Gap between bands −2 and −1 in the continuum model of graphene twisted by 1.25°, with a 50 meV bias

Write wave vectors in the basis of two unit moiré reciprocal vectors, the second 60° anticlockwise of the first, so that G has integer entries and K = (1/3, 1/3). In one valley and in meV, layer 1 has 375 σ·p + 25 with p = k + G + K, and layer 2 has 375 σ·p − 25 with p = k + G − K. Tunnelling from 2 to 1 is T = Σ (40 + 110 σ·n) exp(iq·r), over q = (−1/3, −1/3), (2/3, −1/3), (−1/3, 2/3), where n is q's direction turned anticlockwise by 90°. Number the bands in order as …, −1, 1, …, continuing from the bare cones. Bound Δ = min E₋₁(k) − max E₋₂(k).

Bounds, including those on ‖W‖ and |k| below, are rounded outwards (lower ones down, upper ones up). Percentages and bounds on Δ come from the printed numbers.

T is 40 times one sum of three phases on its diagonal, and 110 times two others off it, and the three sums' squared sizes add up to 9. So W, which is all of H but the kinetic term, has ‖W‖ ≤ 3√(40² + 110²) + 25 ≤ 377.

H has no lowest level, so a truncated matrix A gives no bound by itself. In the window |E| < 210, and for |k| ≤ 0.578, an omitted wave keeps a margin d = 375(|G ± K| − 0.578) − 377 − 210. If every d is positive, the omitted block of H − E has an inverse between ±1/d, even while W is being switched on. So by the Schur complement, with N states kept, bands −2 and −1 lie between levels N/2 − 1 and N/2 of A − R and the same levels of A + R, where R = Σ W|p⟩⟨p|W/d over the omitted states. A bound counts only if it falls inside the window. Where a coarse search puts the edges:

states | least d | E₋₂ at (1/18, 1/18), in A | certified | E₋₁ at Γ, in A | certified
24 | 375(√(7/3) − 0.578) − 587 ≈ −231 | −103.47 | no bound | −21.40 | no bound
48 | 375(√(13/3) − 0.578) − 587 ≈ −23 | −102.78 | no bound | −21.24 | no bound
108 | 375(√(25/3) − 0.578) − 587 ≈ 279 | −102.793 | [−102.794, −102.792] | −21.278 | [−21.279, −21.276]

In A, E₋₂ is too low with 24 states and too high with 48 states, and E₋₁ is too low with 24 states and too high with 48 states. Threefold rotations leave 1/3 of the zone, a polygon with corners Γ = (0, 0), M′ = (1/2, −1/2), M = (0, 1/2), K′ = (2/3, −1/3) and K = (1/3, 1/3).

k | bare cones | E₋₂ | E₋₁
Γ | −217, −217 | [−106.5, −106.4] | [−21.3, −21.2]
M′ | −108, −108 | [−149.0, −148.8] | [−8.3, −8.2]
K | −217, 0 | [−152.9, −152.7] | [−2.8, −2.6]
K′ | −217, 0 | [−175.0, −174.9] | [2.6, 2.7]

A is affine in k. On a triangle, the top Ritz value of A + R in the centre's states up to band −2 is convex, and so greatest at a corner. Six triangles give E₋₂ ≤ −70.5:

corners | top Ritz value there
Γ, M, (1/6, 1/6) | −71.2, −138.8, −115.0
Γ, (1/3, −1/6), K | −73.5, −100.8, −127.1
Γ, M′, (1/3, −1/6) | −70.5, −138.4, −122.1
(1/6, 1/6), M, K | −114.2, −140.8, −146.1
(1/3, −1/6), M′, K′ | −121.0, −141.4, −168.9
(1/3, −1/6), K′, K | −111.5, −161.4, −114.8

For E₋₁, add to A − R a large multiple of the projector on the centre's states up to band −2. By its rank, the least eigenvalue is still at most the level that bounds E₋₁. That is concave, and so least at a corner. Six triangles give E₋₁ ≥ −49.9:

corners | least eigenvalue there
Γ, M, (1/6, 1/6) | −49.2, −27.0, −15.7
Γ, (1/3, −1/6), K | −42.7, −30.4, −44.6
Γ, M′, (1/3, −1/6) | −49.9, −26.2, −12.7
(1/6, 1/6), M, K | −19.8, −16.7, −11.3
(1/3, −1/6), M′, K′ | −16.8, −15.8, −5.0
(1/3, −1/6), K′, K | −19.6, −17.2, −46.0

Conversely, E₋₂ ≥ −101.996 at (3/32, 1/64), found by the bisection below, and E₋₁ ≤ −21.276 at Γ, so Δ ≤ 80.720. The slack is the distance to that, as a share of its size. Now bisect the worst cell repeatedly, each half keeping its parent's bound if that is better.

triangles | max E₋₂ ≤ | min E₋₁ ≥ | Δ ≥ | slack | time
6 + 6 | −70.5 | −49.9 | 20.6 | 74% | 0.2 s
24 + 24 | −100.5 | −24.5 | 76.0 | 5.8% | 1.1 s
100 + 100 | −101.971 | −21.279 | 80.692 | 0.035% | 4.8 s

So 80.692 ≤ Δ ≤ 80.720 meV. Discarding the cells whose bounds rule them out puts the maximum within 0.064 of (3/32, 1/64) and the minimum within 0.037 of Γ, up to symmetry.